Two qubits with YY coupling, and one mode with tilted coupling

With Pauli matrices X, Y, Z and an untruncated oscillator a, in units of a's quantum,
H = 0.5(Z₁ + Z₂) + 0.25Y₁Y₂ + a†a + (0.5X₁ + 0.25Z₁)(a + a†).
Bound the ground energy E from below, by sums of squares and by constraints on the ground state's moments.

Bounds are rounded outwards (lower ones down, upper ones up). Gaps and percentages come from the printed numbers, unless stated otherwise.

H is real. A Ritz state with up to 8 quanta gives E ≤ −1.23120820, which is S ≈ 0.200 below the uncoupled level at −1.031. Dropping the square A†A with A = 0.5X₁ + 0.25Z₁ + a leaves −0.3125 + 0.5(Z₁ + Z₂) + 0.25Y₁Y₂, so E ≥ −1.3433, a gap of 0.56 S.

Any other squares A†A may be dropped too, if what remains acts on the qubits alone. Letting A combine a, a† and qubit operators of the same symmetry gives −1.2421, closing 90% of that gap. Further terms in A, the best pair first, with the runners-up in brackets:
X₁a and X₁a†: −1.23195, 99% closed (in their place, the pair with X₁Z₂a would reach about −1.23197 and that with Z₁Z₂a −1.23673).

Pruned and rounded, such a certificate is H = R + Σ Qᵢⱼvᵢ†vⱼ, with Q positive semidefinite and given by its lower triangle:
v = (X₁, iY₁, Z₁, Z₁X₂, iZ₁Y₂, a, a†),
Q = [0.405; −0.253, 0.208; 0.085, −0.001, 0.074; −0.034, 0.036, 0.009, 0.009; 0.107, −0.088, 0.001, −0.016, 0.039; 0.404, −0.089, 0.26, 0.017, 0.038, 0.959; 0.096, −0.089, −0.01, −0.017, 0.038, 0, 0.041].
Expanding reproduces H's terms with oscillators, here up to adjoints:
X₁a: 0.404 + 0.096 = 0.5
Z₁a: 0.26 − 0.01 = 0.25
a†a: 0.959 + 0.041 = 1
iY₁a: 0.089 − 0.089 = 0
Z₁X₂a: 0.017 − 0.017 = 0
iZ₁Y₂a: −0.038 + 0.038 = 0
What remains is R = −0.776 + 0.002X₁ − 0.006Z₁ − 0.018X₂ + 0.468Z₂ − 0.072X₁X₂ + 0.036Y₁Y₂, whose lowest eigenvalue gives E ≥ −1.253. This short version closes 81% of the first gap.

Allowing every A that is linear in the oscillator is the same as minimizing ⟨H⟩ over moments of degree 2 with all ⟨A†A⟩ ≥ 0, and gives −1.23164. An eigenstate also has ⟨[H, O]⟩ = 0, which that optimum violates. Of the most violated cases, these four gain most, with shares from unrounded bounds:
[H, Z₁X₂a] = −0.25X₂ − 0.5iY₁X₂ − Z₁X₂a + iZ₁Y₂a − i(Y₁X₂a² + Y₁X₂a†a) has the mean 0.0086. Imposed alone, it closes 8.5% of what is left.
[H, X₂a] = −0.5X₁X₂ − 0.25Z₁X₂ − X₂a + iY₂a − 0.5iY₁Z₂a has the mean 0.0070. Imposed alone, it closes 8.2% of what is left.
[H, iY₂a] = −0.5iX₁Y₂ − 0.25iZ₁Y₂ + X₂a − iY₂a has the mean −0.0070. Imposed alone, it closes 5.4% of what is left.
[H, Y₁Y₂a] = −0.25iX₁Y₂ + 0.5iZ₁Y₂ − i(X₁Y₂a + Y₁X₂a) − Y₁Y₂a − 0.5i(X₁Y₂a² + X₁Y₂a†a) + i(Z₁Y₂a² + Z₁Y₂a†a) has the mean 0.0077. Imposed alone, it closes 4.7% of what is left.
A ground state has ⟨O†[H, O]⟩ ≥ 0 as well, since O cannot lower its energy. One case limits the fourth moment:
O = a²: ⟨X₁a†²a + 0.5Z₁a†²a + 2a†²a²⟩ ≤ 0.

In the table O runs over the products whose commutator fits the degree, and ⟨Oᵢ†[H, Oⱼ]⟩ is a positive matrix.
constraints | moments | lower bound | gap/S | time
degree 2: squares | 51 | −1.23164 | 0.0022 | 10 ms
and [H, O] | 51 | −1.231293 | 4.2e-4 | 10 ms
and O†[H, O] | 51 | −1.231227 | 9.4e-5 | 30 ms
degree 4: squares alone | 125 | −1.23164 | 0.0022 | 40 ms
and O†[H, O] for O = a² | 125 | −1.2312115 | 1.7e-5 | 30 ms
and [H, O] | 125 | −1.23120902 | 4.1e-6 | 40 ms
and O†[H, O] | 125 | −1.23120822* | 1.0e-7 | 0.2 s
*Proved, but the solver was too inaccurate to tell whether these constraints give more.
Squares of degree 4 alone gain nothing, as their quartic terms cannot cancel. The solver's residuals are bounded with the ground state's ‖aᵏψ‖ ≤ 0.75ᵏ, which follows from taking those powers for O. Maximizing ⟨H⟩ under the last row's constraints gives E ≤ −1.2312081 with no trial state.

With ⟨H⟩ held below the Ritz bound, the sixth row encloses these moments of the equal mixture of ground states:
moment | first row's optimum (uncertified) | proved
⟨Z₁⟩ | −0.856 | [−0.8570, −0.8568]
⟨Z₂⟩ | −0.979 | [−0.9794, −0.9793]
⟨Y₁Y₂⟩ | −0.193 | [−0.1939, −0.1938]
⟨X₁a⟩ | −0.303 | [−0.3004, −0.3003]
⟨Z₁a⟩ | −0.281 | [−0.2809, −0.2808]
⟨a²⟩ | 0.222 | [0.2203, 0.2204]
⟨a†a⟩ | 0.178 | [0.1760, 0.1761]